Local energies for hard-core bosons on a graph of eight sites and 14 bonds

The bonds ⟨ij⟩ are 1–2, 1–3, 1–4, 2–3, 2–4, 3–5, 3–6, 4–5, 4–6, 5–7, 5–8, 6–7, 6–8, 7–8. N bosons, at most one to a site, have H = Σ [V nᵢnⱼ − t(bᵢ†bⱼ + bⱼ†bᵢ)]. Enclose the lowest eigenvalue E₀ for
  (a) N = 4; t = 1; V = −1
  (b) N = 4; t = 1; V = 3 on 3–5, 3–6, 4–5, 4–6 and −1 elsewhere

Bounds are rounded outwards (lower ones down, upper ones up). Percentages come from the rounded numbers as printed.

(a) No off-diagonal element is positive, so by Perron–Frobenius some ground state is nonnegative and has every symmetry. Up to the site permutations (1 7 2 8)(3 5 4 6), (1 2) and (3 4), the amplitudes (with their weights) are ψ₁ on 11110000 (2), ψ₂ on 11101000 (8), ψ₃ on 11100010 (8), ψ₄ on 11001100 (2), ψ₅ on 11001010 (8), ψ₆ on 11000011 (1), ψ₇ on 10111000 (8), ψ₈ on 10110010 (8), ψ₉ on 10101100 (8), ψ₁₀ on 10101010 (16), ψ₁₁ on 00111100 (1). The weight w counts the configurations that share an amplitude. H is symmetric for the squared norm Σ wψ², and ⟨H⟩ = Σ wψ(Hψ)/Σ wψ². On the amplitudes, H acts as
  (Hψ)₁ = −5ψ₁ − 4ψ₂
  (Hψ)₂ = −ψ₁ − 4ψ₂ − 2ψ₃ − ψ₄ − 2ψ₇
  (Hψ)₃ = −2ψ₂ − 4ψ₃ − 2ψ₅ − 2ψ₈
  (Hψ)₄ = −4ψ₂ − ψ₄ − 4ψ₅ − 4ψ₉
  (Hψ)₅ = −2ψ₃ − ψ₄ − 3ψ₅ − ψ₆ − 4ψ₁₀
  (Hψ)₆ = −8ψ₅ − 2ψ₆
  (Hψ)₇ = −2ψ₂ − 5ψ₇ − 2ψ₈ − 2ψ₉
  (Hψ)₈ = −2ψ₃ − 2ψ₇ − 4ψ₈ − 4ψ₁₀
  (Hψ)₉ = −ψ₄ − 2ψ₇ − 4ψ₉ − 4ψ₁₀ − ψ₁₁
  (Hψ)₁₀ = −2ψ₅ − 2ψ₈ − 2ψ₉ − 5ψ₁₀
  (Hψ)₁₁ = −8ψ₉ − 4ψ₁₁
The row sums are −9, −10, −10, −13, −11, −10, −11, −12, −12, −11, −12, so E₀ ≥ −13 (Gershgorin).

For any positive ψ, the lowest level is a weighted average of the entry-by-entry ratios Hψ/ψ, as the overlap of ψ with that nonnegative ground state shows. So the least ratio is a lower bound (Barta), while ⟨H⟩ is an upper bound. ψ = (2, 3, 3, 5, 4, 4, 4, 4, 5, 4, 6) gives Hψ = (−22, −33, −34, −53, −43, −40, −44, −46, −55, −46, −64), with ratios of about −11, −11, −11.33, −10.6, −10.75, −10, −11, −11.5, −11, −11.5, −10.67. The least gives E₀ ≥ −23/2 = −11.5, and ⟨H⟩ = (−88 − 792 − 816 − 530 − 1376 − 160 − 1408 − 1472 − 2200 − 2944 − 384)/(8 + 72 + 72 + 50 + 128 + 16 + 128 + 128 + 200 + 256 + 36) = −6085/547 ≤ −11.1243.

ψ = (7, 11, 12, 17, 14, 13, 14, 16, 17, 15, 19) gives Hψ = (−79, −120, −130, −185, −156, −138, −158, −176, −192, −169, −212), with ratios of about −11.29, −10.91, −10.83, −10.88, −11.14, −10.62, −11.29, −11, −11.29, −11.27, −11.16. The least gives E₀ ≥ −192/17 ≥ −11.2942, and ⟨H⟩ = (−1106 − 10560 − 12480 − 6290 − 17472 − 1794 − 17696 − 22528 − 26112 − 40560 − 4028)/(98 + 968 + 1152 + 578 + 1568 + 169 + 1568 + 2048 + 2312 + 3600 + 361) ≤ −11.1375.

Hence −11.2942 ≤ E₀ ≤ −11.1375, a gap of 2.6% of the trial energy's depth below the best unsymmetrized configuration (at −5). Numerically (uncertified) E₀ ≈ −11.1432, so the lower bound has 96% of the slack.

(b) Now
  (Hψ)₁ = −5ψ₁ − 4ψ₂
  (Hψ)₂ = −ψ₁ − 2ψ₃ − ψ₄ − 2ψ₇
  (Hψ)₃ = −2ψ₂ − 4ψ₃ − 2ψ₅ − 2ψ₈
  (Hψ)₄ = −4ψ₂ − ψ₄ − 4ψ₅ − 4ψ₉
  (Hψ)₅ = −2ψ₃ − ψ₄ − 3ψ₅ − ψ₆ − 4ψ₁₀
  (Hψ)₆ = −8ψ₅ − 2ψ₆
  (Hψ)₇ = −2ψ₂ + 3ψ₇ − 2ψ₈ − 2ψ₉
  (Hψ)₈ = −2ψ₃ − 2ψ₇ − 4ψ₈ − 4ψ₁₀
  (Hψ)₉ = −ψ₄ − 2ψ₇ + 4ψ₉ − 4ψ₁₀ − ψ₁₁
  (Hψ)₁₀ = −2ψ₅ − 2ψ₈ − 2ψ₉ − ψ₁₀
  (Hψ)₁₁ = −8ψ₉ + 12ψ₁₁
The row sums are −9, −6, −10, −13, −11, −10, −3, −12, −4, −7, 4, so E₀ ≥ −13.

ψ = (3, 3, 5, 5, 5, 6, 2, 5, 2, 3, 1) gives Hψ = (−27, −22, −46, −45, −48, −52, −14, −46, −14, −27, −4), with ratios of about −9, −7.33, −9.2, −9, −9.6, −8.67, −7, −9.2, −7, −9, −4. The least gives E₀ ≥ −48/5 = −9.6, and ⟨H⟩ = (−162 − 528 − 1840 − 450 − 1920 − 312 − 224 − 1840 − 224 − 1296 − 4)/(18 + 72 + 200 + 50 + 200 + 36 + 32 + 200 + 32 + 144 + 1) = −1760/197 ≤ −8.9340.

ψ = (7, 7, 15, 14, 16, 18, 5, 15, 5, 9, 2) gives Hψ = (−63, −61, −136, −126, −146, −164, −39, −136, −42, −81, −16), with ratios of about −9, −8.71, −9.07, −9, −9.125, −9.11, −7.8, −9.07, −8.4, −9, −8. The least gives E₀ ≥ −73/8 = −9.125, and ⟨H⟩ = (−882 − 3416 − 16320 − 3528 − 18688 − 2952 − 1560 − 16320 − 1680 − 11664 − 32)/(98 + 392 + 1800 + 392 + 2048 + 324 + 200 + 1800 + 200 + 1296 + 4) = −5503/611 ≤ −9.0065.

Hence −9.125 ≤ E₀ ≤ −9.0065, a gap of 3.0% of the trial energy's depth below the best unsymmetrized configuration (at −5). Numerically E₀ ≈ −9.0131, so the lower bound has 94% of the slack.